A trapped electron with 22 nuclei, in a field

An electron spin 1/2 has H = 200 Sᶻ + Σ A S·I (model values, MHz) with 6 × ²³Na (I = 3/2, A = 30), 8 × ³⁹K (I = 3/2, A = 5) and 8 × ³⁹K (I = 3/2, A = 2). Bound the lowest energy E at M = Sᶻ + Σ Iᶻ = −47/2, 1/2 and 47/2.

Bounds are rounded outwards (lower ones down, upper ones up), and the pieces' minima and the coefficients in Hψ/ψ are rounded down. Gains and percentages come from the printed bounds.

A star of bonds has no sign problem, so by Perron–Frobenius each group's total spin K is maximal in the lowest state, K = (9, 12, 12). Give each a piece A S·K + βSᶻ − μm, with m = Sᶻ + Kᶻ. These sum to H − μM if Σβ = 200 + 2μ, and then E ≥ μM + the sum of their minima. Their lower Breit–Rabi levels are −A/4 − μm − ½√(A²(K+½)² + 2Aβm + β²), or AK/2 ± β/2 − μm in the stretched states m = ±(K+½). With μ = 0, β = (167, 24, 9) gives E ≥ −227.889 − 43.801 − 17.234 = −288.924 at every M.

Barta's bound is E ≥ min Hψ/ψ for any ψ > 0, with the off-diagonal elements made negative. View a group as 2K qubits with n up, and take ψ = Π zⁿ. To the diagonal energy, flip-flops add −Σ|A|z(2K − n)/2 with the electron up, and −Σ|A|n/(2z) with it down.

M = −47/2. The basis state Sᶻ = −1/2, Kᶻ = (1, −12, −12) gives E ≤ −(200 + 30×1 − 5×12 − 2×12)/2 = −73. With μ = −5 the minima are:
  A = 30, β = 101, at m = 1/2: −7.5 + 2.5 − ½√(285² + 3030 + 101²) ≥ −158.669
  A = 5, β = 64, at m = −21/2: −1.25 − 52.5 − ½√(62.5² − 6720 + 64²) ≥ −71.655
  A = 2, β = 25, at m = −25/2 (stretched): 12 − 12.5 − 62.5 ≥ −63.000
So E ≥ −158.669 − 71.655 − 63.000 + 117.5 = −175.824. With z = (0.75, 0.077, 0.029), Hψ/ψ is at least:
  electron up, Σn = 9: −284.816 + 26.25n₁ + 2.692n₂ + 1.029n₃, least at (0, 0, 9): −275.555
  electron down, Σn = 10: 77 − 35n₁ − 34.968n₂ − 35.483n₃, least at (0, 0, 10): −277.83
So E ≥ −277.83 by Barta. Diagonalizing 121 states certifies [−170.989, −170.988], with ⟨Kᶻ⟩ ≈ (−0.53, −10.97, −11.84).

M = 1/2. The basis state Sᶻ = −1/2, Kᶻ = (9, 4, −12) gives E ≤ −(200 + 30×9 + 5×4 − 2×12)/2 = −233. With μ = −2 the minima are:
  A = 30, β = 43, at m = 17/2: −7.5 + 17 − ½√(285² + 21930 + 43²) ≥ −152.522
  A = 5, β = 110, at m = 5/2: −1.25 + 5 − ½√(62.5² + 2750 + 110²) ≥ −64.727
  A = 2, β = 43, at m = −23/2: −0.5 − 23 − ½√(25² − 1978 + 43²) ≥ −34.636
So E ≥ −152.522 − 64.727 − 34.636 − 1 = −252.885. With z = (1.4, 1.4, 1), Hψ/ψ is at least:
  electron up, Σn = 33: −563 + 36n₁ + 6n₂ + 2n₃, least at (0, 9, 24): −461
  electron down, Σn = 34: 77 − 25.715n₁ − 4.286n₂ − 2n₃, least at (18, 16, 0): −454.446
So E ≥ −461 by Barta. Diagonalizing 769 states certifies [−247.68, −247.67], with ⟨Kᶻ⟩ ≈ (8.12, 4.10, −11.27).

M = 47/2. The basis state Sᶻ = −1/2, Kᶻ = (9, 12, 3) gives E ≤ −(200 + 30×9 + 5×12 + 2×3)/2 = −268. With μ = −0.9 the minima are:
  A = 30, β = 99, at m = 17/2: −7.5 + 7.65 − ½√(285² + 50490 + 99²) ≥ −187.944
  A = 5, β = 33.2, at m = 21/2: −1.25 + 9.45 − ½√(62.5² + 3486 + 33.2²) ≥ −37.883
  A = 2, β = 66, at m = 3/2: −0.5 + 1.35 − ½√(25² + 396 + 66²) ≥ −35.815
So E ≥ −187.944 − 37.883 − 35.815 − 21.15 = −282.792. With z = (3.2, 24, 62), Hψ/ψ is at least:
  electron up, Σn = 56: −3869 + 63n₁ + 62.5n₂ + 63n₃, least at (18, 24, 14): −353
  electron down, Σn = 57: 77 − 19.688n₁ − 2.605n₂ − 1.017n₃, least at (18, 24, 15): −355.159
So E ≥ −355.159 by Barta. Diagonalizing 121 states certifies [−276.847, −276.846], with ⟨Kᶻ⟩ ≈ (8.87, 11.66, 3.45).

Each bound's distance from the upper end of E's enclosure, relative to that end's gain below the basis state. The last two bounds optimize a log ψ that is quadratic in the n's:
M | gain | pieces | Barta | quadratic, lower | quadratic, upper
−47/2 | 97.988 | 4.9% | 109% | −171.24 (0.26%) | −170.987 (<0.01%)
1/2 | 14.67 | 36% | 1454% | −261.45 (94%) | −247.40 (1.8%)
47/2 | 8.846 | 67% | 885% | −285.23 (95%) | −276.772 (0.84%)